A quantum dot of eleven unit cubes in two layers

Layer 1:
A · ·
B C ·
D · ·

Layer 2:
· E F
G H I
J K ·

Layers are stacked along z, with x to the right and y up the page. Bound the lowest eigenvalue λ of the continuum −∇² in the union of A to K, with ψ = 0 on its surface. Is the seven-point finite-difference eigenvalue a bound here?

Bounds are rounded outwards (lower ones down, upper ones up). Gaps come from the printed bounds.

Enlarging the dot lowers λ, so the enclosing 3×3×2 box gives λ ≥ π²(1/9 + 1/9 + 1/4) ≥ 4.660. The ball of the same volume 11, with a radius just under 1.3797, lies lower too (Faber–Krahn), so λ ≥ π²/1.3797² ≥ 5.184. Along a wall-to-wall chord of length ℓ, the kinetic energy is at least π²/ℓ² per unit probability. Summed over the axis-parallel chords through a point, 1/ℓ² is 1/9 + 1/9 + 1/4 = 17/36 in H; 1/9 + 1/4 + 1/4 = 11/18 in B and G; 1/4 + 1/4 + 1/4 = 3/4 in J; 1/9 + 1/4 + 1 = 49/36 in D, E, I and K; 1/4 + 1/4 + 1 = 3/2 in C and F; 1/9 + 1 + 1 = 19/9 in A. So λ ≥ 17π²/36 ≥ 4.660.

A plane section, which costs at least its own lowest level (certified separately), can replace two of the chords. Each cube then pays for its section and for the chord normal to it.

normal | sections and their lower bounds | a cheapest cube | λ ≥
x | ABDGJ 4.69; CEHK 8.10; FI 12.33 | G: 4.69 + π²/9 | 5.78
y | BCGHI 4.69; DJK 9.58; EF 12.33; A 19.73 | B: 4.69 + π²/9 | 5.78
z | EFGHIJK 3.68; ABCD 8.10 | G: 3.68 + π²/4 | 6.14

The inscribed 2×1×2 box BCGH gives λ ≤ 3π²/2 ≤ 14.81. A better trial state mixes the normalized ground states of four boxes, each extended by zero: u₁ on BCGH (2×1×2, level 14.81), u₂ on BDGJ (1×2×2, level 14.81), u₃ on EFHI (2×2×1, level 14.81) and u₄ on GHJK (2×2×1, level 14.81). Where they overlap, (∫uᵢuⱼ, ∫∇uᵢ·∇uⱼ) is (0.360, 2.67) for u₁u₂, u₁u₄ and u₂u₄; (0.114, 0.283) for u₁u₃; (0.101, 0.500) for u₃u₄. These are rounded to the safe side, and ψ = 10u₁ + 9u₂ + 5u₃ + 10u₄ has ∫ψ² ≥ 529.1 and ∫|∇ψ|² ≤ 6105.36, so λ ≤ 11.54.

Hersch's method gives each shared face its own number p, and adds p∫ψ² over that face to the energy on one side and −p∫ψ² on the other, which changes nothing in total. Each cube then separates into intervals with these Robin coefficients at their ends (∞ at walls), and λ is at least the lowest cube's level. The table gives each interval's two coefficients and its ground state, with rounded constants and coordinates measured within the cube, and adds up the exact levels, each rounded down.

cube | x ends: ground state | y | z | level ≥
A | (∞, ∞): sin(πx) | (−3.3, ∞): sinh(3.29(1−y)) | (∞, ∞): sin(πz) | 9.86 − 10.83 + 9.86 = 8.89
B | (∞, 0.8): sin(1.96x) | (1.2, 3.3): sin(1.71(1−y) + 0.48) | (∞, −0.2): sin(1.43z) | 3.83 + 2.91 + 2.05 = 8.79
C | (−0.8, ∞): sin(0.759(1−x)) | (∞, ∞): sin(πy) | (∞, −1.5): sinh(1.29z) | 0.57 + 9.86 − 1.66 = 8.77
D | (∞, ∞): sin(πx) | (∞, −1.2): sinh(0.790y) | (∞, −1.1): sinh(0.553z) | 9.86 − 0.63 − 0.31 = 8.92
E | (∞, 1.4): sin(2.15x) | (−2.4, ∞): sinh(2.36(1−y)) | (∞, ∞): sin(πz) | 4.61 − 5.56 + 9.86 = 8.91
F | (−1.4, ∞): sinh(1.14(1−x)) | (−0.9, ∞): sin(0.542(1−y)) | (∞, ∞): sin(πz) | −1.31 + 0.29 + 9.86 = 8.84
G | (∞, −0.1): sin(1.50x) | (0.7, ∞): sin(1.92(1−y)) | (0.2, ∞): sin(1.69(1−z)) | 2.26 + 3.68 + 2.85 = 8.79
H | (0.1, 2.3): sin(1.18(1−x) + 0.47) | (1.5, 2.4): cos(1.69y − 0.73) | (1.5, ∞): sin(2.17(1−z)) | 1.39 + 2.84 + 4.72 = 8.95
I | (−2.3, ∞): sinh(2.25(1−x)) | (∞, 0.9): sin(1.99y) | (∞, ∞): sin(πz) | −5.06 + 3.97 + 9.86 = 8.77
J | (∞, 0.8): sin(1.96x) | (∞, −0.7): sin(0.921y) | (1.1, ∞): sin(2.06(1−z)) | 3.83 + 0.84 + 4.24 = 8.91
K | (−0.8, ∞): sin(0.759(1−x)) | (∞, −1.5): sinh(1.29y) | (∞, ∞): sin(πz) | 0.57 − 1.66 + 9.86 = 8.77

Hence λ ≥ 8.77, set by C, I and K, which beats the planes' 6.14. Subdividing tightens this. Each row below uses the optimal p on its grid for the lower bound, and Rayleigh–Ritz with piecewise triquadratic functions for the upper one. Graded parts grow as 1:3:5 from both ends.

parts per side | numbers p | functions | lower | upper | gap/upper | time
1 | 14 | 29 | 8.87 | 10.37 | 14% | 10 ms
2 equal | 188 | 435 | 9.19 | 10.11 | 9.1% | 40 ms
4 equal | 1808 | 4487 | 9.55 | 10.01 | 4.6% | 0.4 s
4 graded | 1808 | 4487 | 9.67 | 9.97 | 3.0% | 0.4 s
6 graded | 6444 | 16379 | 9.79 | 9.96 | 1.7% | 4.1 s

On a box, the seven-point Laplacian always underestimates λ. On this region it gives, in floating point:

spacing | inner points | eigenvalue | verdict
1/2 | 29 | 10.25 | too high
1/3 | 152 | 10.34 | too high
1/4 | 435 | 10.29 | too high
1/6 | 1745 | 10.19 | too high
1/8 | 4487 | 10.12 | too high

So it is not a lower bound here.